Bounds on the spin states of two spin-1 ions bridged by a radical ligand

The cluster has five orbitals and five electrons, with model parameters in eV:
- ions A and B: orbitals d₁ and d₂ at ε = −6.9; U = 5, J = 0.8
- ligand L: orbital π at ε = −0.5; U = 3
Each atom has Σ εᵢnᵢ + U Σ nᵢ↑nᵢ↓, plus Kanamori's (U − 5J/2)nᵢnⱼ − 2J Sᵢ·Sⱼ + J(c†ᵢ↑c†ᵢ↓cⱼ↓cⱼ↑ + h.c.) for each pair of its orbitals. The hopping −t Σσ (c†ᵢσ cⱼσ + h.c.) has t = 0.2 for A(d₁)–L(π) and B(d₁)–L(π); t = 0.3 for A(d₁)–B(d₁).

E(S) is this finite model's lowest energy with total spin S, measured from −22.9 eV, the rounded minimum without hopping. Which spin is lowest, and how much of the Hilbert space does a proof need?

Bounds are rounded outwards (lower ones down, upper ones up, after a tiny safety margin that can shift even round values). Unless stated otherwise, differences and percentages come from the printed numbers.

Write n(s) for an atom with n electrons and spin s. The atomic multiplets used below are
- A and B: 1(1/2) at −6.9; 2(1) at −11.2; 2(0) at −9.6; 3(1/2) at −9.7
- L: 0(0) at 0; 1(1/2) at −0.5; 2(0) at 2

Sort the states of spin S into classes by the multiplet on each atom, merging classes that differ by a symmetry of the bond pattern. If a state's parts have lengths xₖ, then ⟨H⟩ ≥ Σ fₖxₖ² − 2Σ τₖₗxₖxₗ, where fₖ is class k's atomic energy and τₖₗ, for l < k, is the norm of the hopping between two classes. So this comparison matrix's lowest eigenvalue bounds E(S) from below. H also conserves the parity of the electron count in each of {A(d₁), L(π), B(d₁)}, A(d₂) and B(d₂), so each parity sector can have its own matrix, and E(S) is at least the least of their bounds. Numerically a lowest state lies in (odd, odd, odd) for S = 1/2, 3/2 and 5/2. There the matrix has eight classes for S = 1/2, five classes for S = 3/2 and one class for S = 5/2. Hopping within a class lowers f by the amount shown.

class | A L B | f | τ to earlier rows, S = 1/2 | τ to earlier rows, S = 3/2 | τ to earlier rows, S = 5/2 | x² at the bound, S = 1/2 | true weight
1 | 2(1) 1(1/2) 2(1) | 0 | – | – | – | 0.961 | 0.973
2 | 2(1) 1(1/2) 2(0) | 1.6 | – | – | no such state | 0.002 | <10⁻⁵
3 | 3(1/2) 0(0) 2(1) | 2 | 0.283 to 1, 0.141 to 2, 0.150 within | 0.316 to 1, 0.141 to 2, 0.300 within | no such state | 0.025 | 0.020
4 | 2(0) 1(1/2) 2(0) | 3.2 | – | no such state | no such state | 0.0001 | <10⁻⁵
5 | 3(1/2) 0(0) 2(0) | 3.6 | 0.245 to 2, 0.260 to 3, 0.200 to 4, 0.150 within | no such state | no such state | 0.0004 | 0.0002
6 | 3(1/2) 1(1/2) 1(1/2) | 5.8 | 0.520 to 1, 0.424 to 2, 0.200 to 3, 0.300 to 4, 0.200 to 5 | 0.424 to 1, 0.424 to 2, 0.200 to 3 | no such state | 0.009 | 0.005
7 | 2(1) 2(0) 1(1/2) | 6.8 | 0.283 to 1, 0.141 to 2, 0.200 to 6, 0.150 within | 0.316 to 1, 0.141 to 2, 0.200 to 6, 0.300 within | no such state | 0.002 | 0.002
8 | 2(0) 2(0) 1(1/2) | 8.4 | 0.245 to 2, 0.200 to 4, 0.200 to 6, 0.260 to 7, 0.150 within | no such state | no such state | 0.00003 | <10⁻⁵

With their entries unrounded, the matrices' lowest eigenvalues are at least −0.1102, −0.1105 and −0.0001. Next, keep all states below a cut in f. Alone they give an upper bound. Keeping their coupling to the rest, whose own block is replaced by floors from its comparison matrix, gives a lower bound. For S = 1/2 the cuts keep 2, 10, 48 and 61 of 75 states. The last row is a verified diagonalization, and the others took 0.2 s in all.

method | E(1/2) | E(3/2) | E(5/2)
classes by charge alone | ≥ −0.155 | ≥ −0.154 | ≥ −0.001
classes by multiplet | ≥ −0.115 | ≥ −0.112 | ≥ −0.001
classes by multiplet and parity | ≥ −0.111 | ≥ −0.111 | ≥ −0.001
cut at 1 eV | [−0.111, 0.001] | [−0.111, 0.001] | [−0.001, 0.001]
cut at 3 eV | [−0.111, −0.042] | [−0.074, −0.057] | [−0.001, 0.001]
cut at 6 eV | [−0.084, −0.071] | [−0.073, −0.057] | [−0.001, 0.001]
cut at 10 eV | [−0.083, −0.082] | [−0.072, −0.071] | [−0.001, 0.001]
all states | [−0.0828, −0.0827] | [−0.0714, −0.0713] | [−0.0001, 0.0001]

For S = 1/2 the multiplet bound in the sector shown misses the last row's upper end by 0.0275 eV, or 33% of |E(1/2)|, which measures the gain from hopping. Making the true state's couplings between classes all negative accounts for 22% of the unrounded slack; that part is interference around loops of classes. The ground state is a doublet, and the quartet is 11.3 to 11.5 meV higher. Given its upper bound, the rows down to the cut at 3 eV already exclude the other spins shown.

With every hopping scaled, the bound by multiplet and parity and a numerical eigenvector give these brackets.

factor | E(1/2) | E(3/2) | E(5/2) | width/|E(1/2)|
0.25 | [−0.0064, −0.0051] | [−0.0063, −0.0041] | [−0.00001, 0.00001] | 25%
0.5 | [−0.0260, −0.0207] | [−0.0258, −0.0170] | [−0.00001, 0.00001] | 26%
1.5 | [−0.264, −0.183] | [−0.263, −0.166] | [−0.00001, 0.00001] | 44%
2 | [−0.497, −0.320] | [−0.482, −0.301] | [−0.00001, 0.00001] | 55%